Classical Heisenberg spins on the diamond lattice, with J₁, J₂, J₃ and J₆

The infinite diamond lattice has sites (0,0,0), (1,1,1), repeated with periods (2,2,0), (2,0,2) and (0,2,2), with metric R² = x² + y² + z². Each site has a classical unit vector S in three dimensions, and H = Σ J Sᵢ·Sⱼ, counting each pair once, with couplings labelled by symmetry class.

class | R² | example | pairs per site
1 | 3 | (0,0,0) to (1,1,1) | 2
2 | 8 | (0,0,0) to (2,2,0) | 6
3 | 11 | (0,0,0) to (−3,1,1) | 6
6 | 24 | (0,0,0) to (4,2,2) | 12

Bound the ground-state energy per site, E₀, for (J₁, J₂, J₃, J₆) = (−20, 20, 8, −5), (−5, 2, 2, 1), (3, 1, −1, −1) and (20, 8, −7, 3).

Decimal bounds are rounded outwards (lower ones down, upper ones up). The field that saturates the spins is rounded up, and gaps come from the printed bounds.

The Luttinger–Tisza method relaxes |S| = 1 on every site to ⟨|S|²⟩ = 1 on average. The energy is then a quadratic form in Fourier modes, so E₀ ≥ min λ(k), where λ is the lowest eigenvalue of Λ = ½ Σ J e^(ik·r), summed over the separations r from one sublattice to another. Here k·r = ux + vy + wz, and the sublattices are those of (0,0,0) and (1,1,1). The nonzero upper entries are
Λ₁₁ = Λ₂₂ = 2J₂(cos 2u cos 2v + cos 2u cos 2w + cos 2v cos 2w) + 4J₆(cos 4u cos 2v cos 2w + cos 2u cos 4v cos 2w + cos 2u cos 2v cos 4w)
Λ₁₂ = 2J₁(cos u cos v cos w − i sin u sin v sin w) + 2J₃(cos 3u cos v cos w + i sin 3u sin v sin w + cos u cos 3v cos w + i sin u sin 3v sin w + cos u cos v cos 3w + i sin u sin v sin 3w)

Symmetric points of the zone, with some exact eigenvalues, are:
k₁ = (0°, 0°, 0°): 6J₂ + 12J₆ − 2J₁ − 6J₃, 2J₁ + 6J₂ + 6J₃ + 12J₆
k₂ = (90°, 0°, 0°): −2J₂ − 4J₆ (×2)
k₃ = (90°, 45°, 0°): 4J₆ − 2J₂ (×2)
k₄ = (45°, 45°, 45°): J₁ − 3J₃, 3J₃ − J₁

For (−20, 20, 8, −5), in terms of each class's mean C = ⟨Sᵢ·Sⱼ⟩, the energy per site is E = −40C₁ + 120C₂ + 48C₃ − 60C₆ ≥ −268. A squared sum of the spins a, b, c, … of a cluster is never negative, and averaging it over the cluster's symmetry images constrains these means. Brackets give the classes of its pairs. Elaborate squares can do better than simple ones, but are listed only where they match the best bound from λ.
On the centred tetrahedron a (0,0,0), b (2,2,0), c (1,1,1), d (2,0,2), e (0,2,2) [ac, bc, cd, ce in class 1; ab, ad, ae, bd, be, de in 2], L₁ = ⟨|a + b − c + d + e|²⟩ = 5 − 8C₁ + 12C₂ ≥ 0.
On the regular tetrahedron a (0,0,0), b (−2,2,0), c (−2,0,2), d (0,2,2) [all pairs in class 2], ⟨|a + b + c + d|²⟩ = 4 + 12C₂, so L₂ = 1 + 3C₂ ≥ 0.
On a (2,0,−2), b (2,−2,0), c (4,0,0), d (1,1,1), e (0,2,2) [de in 1; ab, ac, bc in 2; ad, bd, cd in 3; ae, be, ce in 6], L₃ = ⟨|a + b + c + d − e|²⟩ = 5 − 2C₁ + 6C₂ + 6C₃ − 6C₆ ≥ 0.
On the tetrahedron a (0,−2,−2), b (4,0,0), c (2,2,0), d (2,0,2) [bc, bd, cd in 2; ab, ac, ad in 6], ⟨|b + c + d − a|²⟩ = 4 + 6C₂ − 6C₆, so L₄ = 2 + 3C₂ − 3C₆ ≥ 0. So E + 71 = 3L₁ + 8L₂ + 8L₃ + 4L₄ ≥ 0.
In floating point, λ = 52, −20, −60, −44 at the symmetric points. The least found is −68.0682, at k = (73.5°, 49.8°, 0°). A grid of N steps along each reciprocal period misses at most B(2π/N)²/8, where B sums bounds on Λ's second derivatives in those phases. With B = 1143/2, the grids N = 8, 64, 512 (refined only where needed, in interval arithmetic) have the least λ = −63.7028, −68.0635, −68.0680, and so prove E₀ ≥ −107.8, −68.76, −68.079, in 8 s.
Coplanar spins at azimuth k·r + φ on the site at r (one φ for each sublattice), with k = (0°, 73.5°, −49.8°), φ = (0°, 0°), all at polar angle 90° (as whenever none is given), have C = (0.183320, −0.288525, −0.183985, 0.288018) and E ≤ −68.0681. So −68.079 ≤ E₀ ≤ −68.0681. Relative to the size of the upper bound, the gaps were 294% (bonds), 4.3% (squares) and 0.016% (Luttinger–Tisza, all from the grid and rounding). The lower bound used only ⟨|S|²⟩ = 1, so it holds for every mode. The uniform mode has eigenvalue 68, so at magnetization M, E ≥ −68.079 + 136.079M², and a field h ≥ 272.16, which adds −hM, saturates the spins.

For (−5, 2, 2, 1), E = −10C₁ + 12C₂ + 12C₃ + 12C₆ ≥ −46.
On the sites of L₁, ⟨|a + b − 2c + d + e|²⟩ = 8 − 16C₁ + 12C₂, so L₅ = 2 − 4C₁ + 3C₂ ≥ 0.
On the tetrahedron a (0,2,−2), b (2,−2,0), c (1,1,1), d (−2,0,2) [ac, bc, cd in 3; ab, ad, bd in 6], ⟨|a + b + c + d|²⟩ = 4 + 6C₃ + 6C₆, so L₆ = 2 + 3C₃ + 3C₆ ≥ 0. So E + 55/4 = (3/4)L₁ + L₅ + 4L₆ ≥ 0.
Here λ = 22, −8, 0, −11 at the symmetric points. The least found is −11.7748, at k = (67.6°, 0°, 0°). With B = 819/8, the grids N = 8, 64, 8192 have the least λ = −11.7746, −11.7746, −11.7748, and so prove E₀ ≥ −19.7, −11.90, −11.7749, in 0.8 s.
Coplanar spins with k = (67.6°, 0°, 0°), φ = (0°, 0°) have C = (0.381070, −0.139714, −0.053241, −0.470720) and E ≤ −11.7748. So −11.7749 ≤ E₀ ≤ −11.7748. The gaps were 291% (bonds), 17% (squares) and 0.00085% (Luttinger–Tisza, all from the grid and rounding).

For (3, 1, −1, −1), E = 6C₁ + 6C₂ − 6C₃ − 12C₆ ≥ −30.
On a (2,−2,0), b (0,0,0), c (−1,−1,1), d (1,1,1), e (−2,0,2), f (0,2,2) [bc, bd, ce, df in 1; ab, be, bf, cd, ef in 2; ac, ad, cf, de in 3; ae, af in 6], ⟨|b + c + d + e + f − a|²⟩ = 6 + 8C₁ + 6C₂ − 4C₆, so L₇ = 3 + 4C₁ + 3C₂ − 2C₆ ≥ 0.
On the sites of L₃, ⟨|a + b + c − d − 2e|²⟩ = 8 + 4C₁ + 6C₂ − 6C₃ − 12C₆, so L₈ = 4 + 2C₁ + 3C₂ − 3C₃ − 6C₆ ≥ 0.
On a (0,0,0), b (2,2,0), c (1,1,1), d (−2,0,2), e (0,2,2) [ac, bc, ce in 1; ab, ad, ae, be, de in 2; cd in 3; bd in 6], ⟨|a + b + 2c − d + e|²⟩ = 8 + 12C₁ + 2C₂ − 4C₃ − 2C₆, so L₉ = 4 + 6C₁ + C₂ − 2C₃ − C₆ ≥ 0.
On the tetrahedron a (2,−2,0), b (4,0,0), c (1,1,1), d (0,2,2) [cd in 1; ab in 2; ac, bc in 3; ad, bd in 6], L₁₀ = ⟨|c + 2d − a − b|²⟩ = 7 + 4C₁ + 2C₂ − 4C₃ − 8C₆ ≥ 0. So E + 243/26 = (3/13)L₇ + (20/13)L₈ + (2/13)L₉ + (7/26)L₁₀ ≥ 0.
Here λ = −6, 2, −6, −6 at the symmetric points. The least found is −7.5394, at k = (58.7°, 58.7°, 0°). With B = 315/4, the grids N = 8, 64, 8192 have the least λ = −7.3751, −7.5369, −7.5394, and so prove E₀ ≥ −13.5, −7.632, −7.5395, in 20 s.
Coplanar spins with k = (0°, −58.7°, 58.7°), φ = (0°, 180°) have C = (−0.26990, −0.23621, 0.25558, 0.24744) and E ≤ −7.5394. So −7.5395 ≤ E₀ ≤ −7.5394. The gaps were 298% (bonds), 24% (squares) and 0.0013% (Luttinger–Tisza, all from the grid and rounding).

For (20, 8, −7, 3), E = 40C₁ + 48C₂ − 42C₃ + 36C₆ ≥ −166.
On the sites of L₆, ⟨|a + b − c + d|²⟩ = 4 − 6C₃ + 6C₆, so L₁₁ = 2 − 3C₃ + 3C₆ ≥ 0.
On the sites of L₁, ⟨|a + b + 2c + d + e|²⟩ = 8 + 16C₁ + 12C₂, so L₁₂ = 2 + 4C₁ + 3C₂ ≥ 0.
On a (2,0,−2), b (0,0,0), c (2,2,0), d (3,−1,1), e (0,−2,2) [ab, ac, bc, be in 2; ad, bd, cd, de in 3; ae, ce in 6], L₁₃ = ⟨|a + b + c − d + e|²⟩ = 5 + 8C₂ − 8C₃ + 4C₆ ≥ 0.
On the sites of L₄, ⟨|a + b + c + d|²⟩ = 4 + 6C₂ + 6C₆, so L₁₄ = 2 + 3C₂ + 3C₆ ≥ 0. So E + 146/3 = (26/3)L₁₁ + 10L₁₂ + 2L₁₃ + (2/3)L₁₄ ≥ 0.
Here λ = 82, −28, −4, −41 at the symmetric points. The least found is −41.1540, at k = (68.3°, 0°, 0°). With B = 2745/8, the grids N = 8, 64, 8192 have the least λ = −41.1245, −41.1245, −41.15397, and so prove E₀ ≥ −67.6, −41.54, −41.1540, in 1 s.
Coplanar spins with k = (68.3°, 0°, 0°), φ = (0°, 180°) have C = (−0.369747, −0.151050, 0.055850, −0.465776) and E ≤ −41.1539. So −41.1540 ≤ E₀ ≤ −41.1539. The gaps were 303% (bonds), 18% (squares) and 0.00024% (Luttinger–Tisza, all from the grid and rounding).